Weighted clusters for the SU(4) Heisenberg model on the star lattice, J = (1, 1)

SU(4) spins, each with four colours, sit on the infinite star lattice (3.12²). Its 2D cell has six sites (A1 to A6), and A6(0,−1) is A6 shifted by (0,−1) cells. Each cell's nine bonds form two symmetry classes:
class 1, J₁ = 1: A1–A2, A1–A3, A2–A3, A4–A5, A4–A6, A5–A6 (making triangles)
class 2, J₂ = 1: A1–A6(0,−1), A2–A4, A3–A5(−1,0) (making dimers)
H = Σ J Pᵢⱼ counts each bond once. Pᵢⱼ swaps two sites' colours. Bound the ground-state energy per site, e.

Bounds are rounded outwards (lower ones down, upper ones up). Unless stated otherwise, gaps and percentages come from the printed numbers.

Let p₁, p₂ be the means of ⟨P⟩ over each class. Then e = p₁ + 0.5 p₂. The contents of Young diagrams with at most four rows show p₁ ≥ −1 on a bond and p₂ ≥ −1 on a bond. Multiplying by 1 and 0.5 and summing gives e ≥ −1.5000.

Any state bounds e from above. These repeat a unit along the given cell vectors, perhaps with commuting or disjoint gates on top, so that interval arithmetic can evaluate them on the infinite lattice.
optimized unit | repeated by | e ≤
six unentangled spins | (1,0) (0,1) | 10⁻⁶
two 6-site clusters | (1,0) (1,−2) | −0.9430
two 6-site clusters joined by four 2-site gates | (1,0) (1,−2) | −0.9820

For Anderson's cluster bound, spread one cell's total couplings, 6 for p₁ and 3 for p₂, over the matching terms in a cluster, to make an operator W. Averaged over its symmetry copies, ⟨W⟩ = 6e in the ground state, so e ≥ λ/6 for its lowest eigenvalue λ. The weights can be tuned, and other terms added with weights that cancel over equivalent places, since neither changes that average. These are five of 25 clusters tried with tuned weights, each the best trade-off of bound and simplicity in its size range, except IV, picked as a weaker contrast:
I, a class-2 bond with three of its four neighbours: A1, A6(0,−1), A3, A2, A4(0,−1)
II, a class-2 bond with its four neighbours and one further site: A1, A6(0,−1), A3, A2, A4(0,−1), A5(0,−1), A4
III, A1 with its three neighbours and four further sites: A1, A6(0,−1), A2, A3, A4(0,−1), A5(0,−1), A4, A5(−1,0)
IV, a class-1 bond with two of its three neighbours and four further sites: A1, A2, A4, A6(0,−1), A6, A4(0,−1), A1(0,1), A2(0,−1)
V, A1 with its three neighbours and six further sites: A1, A6(0,−1), A2, A3, A4, A5(−1,0), A5, A4(−1,0), A6, A6(−1,0)

The table has certified lower bounds on e, with the number of free weights in brackets. The gap is from a row's best bound to the best trial state's energy, relative to 1.3570, that state's depth below the infinite-temperature energy 0.375.
cluster | sites | bonds by class | equal weights | tuned weights | added pair terms | added three-site terms | gap | seconds
I | 5 | 4+1 | −1.3232 | −1.2774 (3) | −1.2693 (5) | −1.2693 (9) | 21% | 0.1
II | 7 | 6+2 | −1.2746 | −1.1496 (6) | −1.1432 (13) | −1.1418 (31) | 12% | 0.7
III | 8 | 6+3 | −1.2156 | −1.1342 (4) | −1.1278 (8) | −1.1252 (20) | 11% | 1
IV | 8 | 3+4 | −1.3621 | −1.3218 (2) | −1.3218 (6) | −1.3218 (16) | 25% | 0.5
V | 10 | 9+3 | −1.2160 | −1.1247 (5) | −1.1224 (14) | not run | 10% | 4
On V, tuned weights close 39% of the gap from −1.2160 and added pair terms 0.98%. The 7 sites of II beat the 8 of IV by 0.18.

Number the sites of V from 1 to 10. Each row's terms share its weight evenly.
for | terms | equal weight | mean in a ground state of that W | tuned weight
p₁ | 1–3, 1–4 | 4/3 | −0.671 | 1.8
p₁ | 3–4 | 2/3 | −0.555 | 1.8
p₁ | 5–7, 6–8 | 4/3 | −0.944 | 1.4
p₁ | 5–9, 6–10 | 4/3 | −0.944 | 1.4
p₁ | 7–9, 8–10 | 4/3 | −1.000 | −0.4
p₂ | 1–2 | 1 | −0.927 | 0.4
p₂ | 3–5, 4–6 | 2 | −0.627 | 2.6
Equal weights let p₁ be −1.000 on 7–9 but −0.555 on the equivalent 3–4. Tuning gives these two terms the weights −0.20 and 1.8, and both means become −0.856 in a mixture of the tuned W's lowest states. For the Young diagrams [3,3,2,2], [4,2,2,2], [4,3,2,1], [3,3,3,1], [5,2,2,1], W's lowest levels are −6.7511, −6.7081, −6.6522, −6.6505, −6.5507, and no other sector goes below the least of them. With these rounded weights, interval Cholesky factorization proves W ≥ −6.7512, so e ≥ −1.1252. The table's −1.1247 comes from a separate certificate, with the weights tuned to seven decimals.

That optimum still tells apart operators that the lattice makes equivalent. Added terms equalize the sets (a), (b) and (c) in turn, each the best of up to four tried, using six of the nine further free weights.
set | added terms | mean just before its turn | weight
(a) | P on 1–5, 1–6 | −0.014 | −0.31
(a) | P on 2–3, 2–4 | −0.053 | −0.31
(a) | P on 3–6, 4–5 | −0.015 | 0.06
(a) | P on 3–7, 4–8 | −0.007 | 0.28
(a) | P on 3–9, 4–10 | −0.007 | 0.28
(b) | P on 1–7, 1–8 | 0.313 | −0.14
(b) | P on 3–10, 4–9 | 0.343 | 0.14
(c) | P on 1–9, 1–10 | 0.269 | −0.14
(c) | P on 3–8, 4–7 | 0.316 | 0.14
The seven earlier weights are now 3.04, 1.59, 0.81, 0.81, −0.25, 0.77, 2.23. With this rounding, W ≥ −6.7360, so e ≥ −1.1227, a gain of 0.0025. With unrounded weights, the three steps bring 54%, 15% and 31% of the gain. The table's −1.1224 comes from a separate certificate, with all 14 free weights tuned to seven decimals.

The best lower bound is the table's entry for V with added pair terms, whose certificate isn't printed. So −1.1224 ≤ e ≤ −0.9820, which is 0.9820 to 1.1224 below the unentangled state's 0.
uncertified mean | optimum of cluster V | best trial state | difference × coefficient in e
p₁ | −0.8533 | −0.9005 | −0.0472
p₂ | −0.5380 | −0.1630 | 0.1875
The last column adds up to 0.1403, which differs from cluster V's gap of 0.1404 owing to rounding.

Retuning cluster III, without added terms, at other values of J₂ gives these bounds, beside its uncertified means:
J₂ | e ≥ | p₁ | p₂
0.25 | −0.9988 | −0.99 | −0.10
0.5 | −1.0251 | −0.95 | −0.30
0.75 | −1.0715 | −0.91 | −0.44
1.25 | −1.2084 | −0.82 | −0.63
1.5 | −1.2905 | −0.78 | −0.68
2 | −1.4712 | −0.71 | −0.76
Used as a trial state at another J₂, the original ground state has energy e + (0.5 p₂)(J₂ − 1), which can't be below that row's bound. Since e ≤ −0.9820, J₂ = 2 gives p₂ ≥ (−1.4712 + 0.9820)/0.5 ≥ −0.979 and J₂ = 0.25 gives p₂ ≤ (−0.9988 + 0.9820)/(−0.375) ≤ 0.045.